Is there a gap in a qubit chain with the moves 001 ↔ 100 and 011 ↔ 101?

Each site of an infinite chain has the states |0⟩, |1⟩, and H = Σhᵢ, where hᵢ acts on 3 consecutive sites as P₁ + P₂ + 2P₃, with orthogonal projectors on
P₁: |001⟩ − 2|100⟩
P₂: |011⟩ + 2|101⟩
P₃: |000⟩
Bound Δ, the infimum of the positive spectrum over all finite defects and domain walls between zero-energy states.

All bounds are rounded outwards (lower ones down, upper ones up). The percentage width comes from the printed bounds, as does the percentage after “at least”, which is rounded down.

The moves conserve the count N(1). Up to period 3, the repeating pattern on which no term acts is 1.

Upper bounds. H maps a finite defect in such patterns only to other shapes and positions of it, and any positive level among these is at least Δ (z is the Bloch phase per step, tried at ±1). A search of hundreds of defects for low levels gave this example:
- …111 0 111… only hops, in steps of 1. On it 5H = 5 + 2z + 2z⁻¹. At z = −1 this is 1/5.

On 4 sites, h₁+h₂ splits the strings on which it acts into connected classes:
0000: 4
0001 0100: [[11,−2], [−2,4]]/5, characteristic polynomial 5x² − 15x + 8, eigenvalues (15 − √65)/10, (15 + √65)/10
0010 1000: [[1,−2], [−2,14]]/5, characteristic polynomial 5x² − 15x + 2, eigenvalues (15 − √185)/10, (15 + √185)/10
0011 0101 1001 1100: [[2,2,−2,0], [2,4,0,0], [−2,0,5,−2], [0,0,−2,4]]/5, characteristic polynomial x(x − 1)(5x² − 10x + 4), eigenvalues 0, (5 − √5)/5, 1, (5 + √5)/5
0110 1010: [[1,2], [2,4]]/5, eigenvalues 0, 1
0111 1011 1101: [[1,2,0], [2,5,2], [0,2,4]]/5, eigenvalues 0, 3/5, 7/5

On 5 sites, h₁+h₂+h₃ has these classes:
00000: 6
00001 00100 10000: [[21,−2,0], [−2,5,−2], [0,−2,24]]/5, characteristic polynomial 25x³ − 250x² + 721x − 468, eigenvalues 0.910, 4.25, 4.84
00010 01000: [[11,−2], [−2,14]]/5, eigenvalues 2, 3
00011 00101 01001 01100 10001 10100: [[12,2,−2,0,0,0], [2,5,0,0,−2,0], [−2,0,5,−2,0,0], [0,0,−2,5,0,2], [0,−2,0,0,15,−2], [0,0,0,2,−2,8]]/5, eigenvalues 0.468, 0.834, 1.15, 1.77, …
00110 01010 10010 11000: [[2,2,−2,0], [2,4,0,0], [−2,0,5,−2], [0,0,−2,14]]/5, characteristic polynomial 125x⁴ − 625x³ + 900x² − 400x + 8, eigenvalues 0.0210, 0.854, 1.24, 2.89
00111 01011 01101 10011 10101 11001 11100: [[2,2,0,−2,0,0,0], [2,5,2,0,0,0,0], [0,2,5,0,2,0,0], [−2,0,0,6,2,−2,0], [0,0,2,2,8,0,0], [0,0,0,−2,0,5,−2], [0,0,0,0,0,−2,4]]/5, eigenvalues 0.00291, 0.423, 0.656, 0.922, …
01110 10110 11010: [[1,2,0], [2,5,2], [0,2,4]]/5, eigenvalues 0, 3/5, 7/5
01111 10111 11011 11101: [[1,2,0,0], [2,5,2,0], [0,2,5,2], [0,0,2,4]]/5, characteristic polynomial x(x − 1)(25x² − 50x + 17), eigenvalues 0, (5 − 2√2)/5, 1, (5 + 2√2)/5

A short certificate, checked exactly, is M = 0.4{h₁,h₂} + 0.35{h₂,h₃} + 0.25{h₃,h₄} − 0.17{h₁,h₃} + 1.17{h₂,h₄} + {h₁,h₄} + ΣᵢΣ_P aᵢ(P) g(P) Pᵢ ≥ 0, where h = Σg(P) P:
projector | g | a₁, a₂, a₃, a₄ | g − Σa
P₁ | 1 | 0.18, 0.37, 0.25, 0.13 | 0.07
P₂ | 1 | 0.16, 0.24, 0.3, 0.23 | 0.07
P₃ | 2 | 0.53, 0.72, 0.45, 0.23 | 0.07
The anticommutators have total weight 1 at each distance up to 3, as in H², and farther terms commute and have products ≥ 0. So the translates of M add up to at most H² − 0.07H, and Δ ≥ 0.07.

Lower bounds. Let εₘ be the least nonzero level of m consecutive terms with open ends. Terms more than 2 apart commute, so their products are ≥ 0, and ‖h‖ ≤ 2. Squaring the block and adding its translates, as Knabe did, then gives Δ ≥ (mεₘ − 2² × 2)/(m − 2), which no length below makes positive. More flexibly, a semidefinite program makes Σᵢⱼhᵢhⱼ/(m − |i − j|) − γΣhᵢ/m + Y⊗1 − 1⊗Y ≥ 0 on the block, where Y acts on the excited states of m − 1 terms, within each class of strings that they connect. Over all translates Y cancels and only distant products are missing, so H² ≥ γH and Δ ≥ γ.
m | largest matrix | εₘ ≥ | in the class of | unknowns in Y | γ | seconds
3 | 7 | 0.00290 | 00111 | 17 | fails (≈ −0.91) | 0.04
4 | 13 | 0.00411 | 001111 | 78 | 0.199999 | 0.09
5 | 24 | 0.00447 | 0011111 | – | not run | 0.02
6 | 46 | 0.00456 | 00111111 | – | not run | 0.03
7 | 86 | 0.00458 | 001111111 | – | not run | 0.04
8 | 166 | 0.00459 | 0011111111 | – | not run | 0.09
9 | 314 | 0.00459 | 00111111111 | – | not run | 0.2

What mattered at m = 4. Each version of that inequality is limited by a worst block state (uncertified), whose products at distance 0, 1, … add up to about the best γ, in units of its energy. With Y = 0 it has 38, 15, 35, 12% of its energy on successive terms, whereas Y forces equal shares.
version | % of its energy in the leading parts of h | products by distance | γ
Y = 0 | P₂: 90, P₁: 10 | 1.000, −0.152, −1.753, 0.009 | none
no products beyond distance 2 | P₂: 54, P₁: 46 | 1.000, −0.709, −0.091 | 0.199999
full | P₂: 100 | 1.000, −0.800, ≈0, ≈0 | 0.199999

So 0.199999 ≤ Δ ≤ 1/5, a width of under 0.001% of the upper bound. The level ε₉ ≤ 0.00460, with 33, 17, 34, 12, 3, 1, <1, ≈0, ≈0% of its energy on successive terms, lies at least 97% below Δ: the ends put it inside the bulk gap.